An expectation value from energy bounds for a quartic single well

(a) A particle on the line has H = −d²/dx² + V with V = 9x⁴ + 2x² + 4x (ħ²/2m = 1). E₀ is its lowest energy. Enclose ⟨x²⟩₀, the average in the eigenstate of energy E₀.
(b) As in (a), with V = 9x⁴ + 4x² + 4x.
(c) As in (a), with V = 9x⁴ + 9x² + 4x.

Bounds are rounded outwards (lower ones down, upper ones up). Gaps and percentages come from the rounded numbers as printed.

(a) If H + λO ≥ e, then E₀ + λ⟨O⟩₀ ≥ e. With an upper bound on E₀, each sign of λ bounds ⟨O⟩₀ from one side. Here O = x². Take ψ = φ = e^(−5(x + 1/6)²/3), so that ψ′/φ = −10x/3 − 5/9. Averaging over the normalized φ², x is Gaussian with mean −1/6 and variance 3/20, so ⟨x⟩ = −1/6, ⟨x²⟩ = 8/45 and ⟨x⁴⟩ = 1511/16200. Then
  kinetic = ⟨100x²/9 + 100x/27 + 25/81⟩ = 160/81 − 50/81 + 25/81 = 5/3
  potential = ⟨9x⁴ + 2x² + 4x⟩ = 1511/1800 + 16/45 − 2/3 = 317/600
and E₀ ≤ 5/3 + 317/600 = 439/200 = 2.195.

For real W(x), integrating ‖ψ′ + Wψ‖² by parts gives H = A†A + U, with A = d/dx + W and U = V + W′ − W². As A†A ≥ 0, H ≥ inf U, and a number lies under U if the difference can be written with no negative term.

With λ = 11, V becomes 9x⁴ + 13x² + 4x. For W = 4x + 1/2,
  W′ = 4 and W² = 16x² + 4x + 1/4
  U = 9x⁴ − 3x² + 15/4
  U − 7/2 = 9x⁴ − 3x² + 1/4 = 9(x² − 1/6)² ≥ 0
so H + 11O ≥ 7/2 = 3.5. Hence ⟨O⟩₀ ≥ (7/2 − 2.195)/11 = 261/2200 > 0.118.

With λ = −5, V becomes 9x⁴ − 3x² + 4x. For W = −5x²/3 + x + 2/3,
  W′ = 1 − 10x/3 and W² = 25x⁴/9 − 10x³/3 − 11x²/9 + 4x/3 + 4/9
  U = 56x⁴/9 + 10x³/3 − 16x²/9 − 2x/3 + 5/9
  U − 3/10 = 56x⁴/9 + 10x³/3 − 16x²/9 − 2x/3 + 23/90 = (56/9)(x² + 15x/56 − 1/5)² + 667x²/2520 + 1/150 ≥ 0
so H − 5O ≥ 3/10 = 0.3. Hence ⟨O⟩₀ ≤ (3/10 − 2.195)/(−5) = 379/1000 = 0.379.

So 0.118 ≤ ⟨x²⟩₀ ≤ 0.379, a gap of 108% of the observable's standard deviation (0.242). Numerically (uncertified) ⟨x²⟩₀ ≈ 0.1908. On the same scale the lower bound misses it by 30%, and the upper by 78%.

(b) Take ψ = φ = e^(−5(x + 1/6)²/3), so that ψ′/φ = −10x/3 − 5/9. Averaging over the normalized φ², x is Gaussian with mean −1/6 and variance 3/20, so ⟨x⟩ = −1/6, ⟨x²⟩ = 8/45 and ⟨x⁴⟩ = 1511/16200. Then
  kinetic = ⟨100x²/9 + 100x/27 + 25/81⟩ = 160/81 − 50/81 + 25/81 = 5/3
  potential = ⟨9x⁴ + 4x² + 4x⟩ = 1511/1800 + 32/45 − 2/3 = 1591/1800
and E₀ ≤ 5/3 + 1591/1800 = 4591/1800 < 2.551. That decimal is used below.

With λ = 12, V becomes 9x⁴ + 16x² + 4x. For W = 43x/10 + 9/20,
  W′ = 43/10 and W² = 1849x²/100 + 387x/100 + 81/400
  U = 9x⁴ − 249x²/100 + 13x/100 + 1639/400
  U − 193/50 = 9x⁴ − 249x²/100 + 13x/100 + 19/80 = 9(x² − 3/20)² + (21/100)(x + 13/42)² + 5/336 ≥ 0
so H + 12O ≥ 193/50 = 3.86. Hence ⟨O⟩₀ ≥ (193/50 − 2.551)/12 = 1309/12000 > 0.109.

With λ = −5, V becomes 9x⁴ − x² + 4x. For W = −4x²/3 + 5x/3 + 2/3,
  W′ = 5/3 − 8x/3 and W² = 16x⁴/9 − 40x³/9 + x² + 20x/9 + 4/9
  U = 65x⁴/9 + 40x³/9 − 2x² − 8x/9 + 11/9
  U − 14/15 = 65x⁴/9 + 40x³/9 − 2x² − 8x/9 + 13/45 = (65/9)(x² + 4x/13 − 1/5)² + 8x²/39 ≥ 0
so H − 5O ≥ 14/15 > 0.933. Hence ⟨O⟩₀ ≤ (14/15 − 2.551)/(−5) = 4853/15000 < 0.324.

So 0.109 ≤ ⟨x²⟩₀ ≤ 0.324, a gap of 96% of the observable's standard deviation (0.223). Numerically (uncertified) ⟨x²⟩₀ ≈ 0.1727. On the same scale the lower bound misses it by 29%, and the upper by 68%.

(c) Take ψ = (1 + 3x/5)φ with φ = e^(−7(x + 1/3)²/4), so that ψ′/φ = −21x²/10 − 21x/5 − 17/30. Averaging over the normalized φ², x is Gaussian with mean −1/3 and variance 1/7, so ⟨x⟩ = −1/3, ⟨x²⟩ = 16/63, ⟨x³⟩ = −34/189, ⟨x⁴⟩ = 670/3969, ⟨x⁵⟩ = −1894/11907 and ⟨x⁶⟩ = 43408/250047. Then
  norm = ⟨9x²/25 + 6x/5 + 1⟩ = 16/175 − 2/5 + 1 = 121/175
  kinetic = ⟨441x⁴/100 + 441x³/25 + 1001x²/50 + 119x/25 + 289/900⟩ = 67/90 − 238/75 + 1144/225 − 119/75 + 289/900 = 139/100
  potential = ⟨81x⁶/25 + 54x⁵/5 + 306x⁴/25 + 306x³/25 + 69x²/5 + 4x⟩ = 43408/77175 − 3788/2205 + 4556/2205 − 1156/525 + 368/105 − 4/3 = 67936/77175
and E₀ ≤ (139/100 + 67936/77175)/(121/175) < 3.284. That decimal is used below.

With λ = 16, V becomes 9x⁴ + 25x² + 4x. For W = 26x/5 + 3/8,
  W′ = 26/5 and W² = 676x²/25 + 39x/10 + 9/64
  U = 9x⁴ − 51x²/25 + x/10 + 1619/320
  U − 49/10 = 9x⁴ − 51x²/25 + x/10 + 51/320 = 9(x² − 1/8)² + (2/15)(x + 3/8)² + 23x²/300 ≥ 0
so H + 16O ≥ 49/10 = 4.9. Hence ⟨O⟩₀ ≥ (49/10 − 3.284)/16 = 101/1000 = 0.101.

With λ = −7, V becomes 9x⁴ + 2x² + 4x. For W = −x² + 11x/5 + 3/5,
  W′ = 11/5 − 2x and W² = x⁴ − 22x³/5 + 91x²/25 + 66x/25 + 9/25
  U = 8x⁴ + 22x³/5 − 41x²/25 − 16x/25 + 46/25
  U − 33/20 = 8x⁴ + 22x³/5 − 41x²/25 − 16x/25 + 19/100 = 8(x² + 11x/40 − 3/20)² + (1/100)(x + 1)² + 29x²/200 ≥ 0
so H − 7O ≥ 33/20 = 1.65. Hence ⟨O⟩₀ ≤ (33/20 − 3.284)/(−7) = 817/3500 < 0.234.

So 0.101 ≤ ⟨x²⟩₀ ≤ 0.234, a gap of 70% of the observable's standard deviation (0.189). Numerically (uncertified) ⟨x²⟩₀ ≈ 0.1413. On the same scale the lower bound misses it by 21%, and the upper by 49%.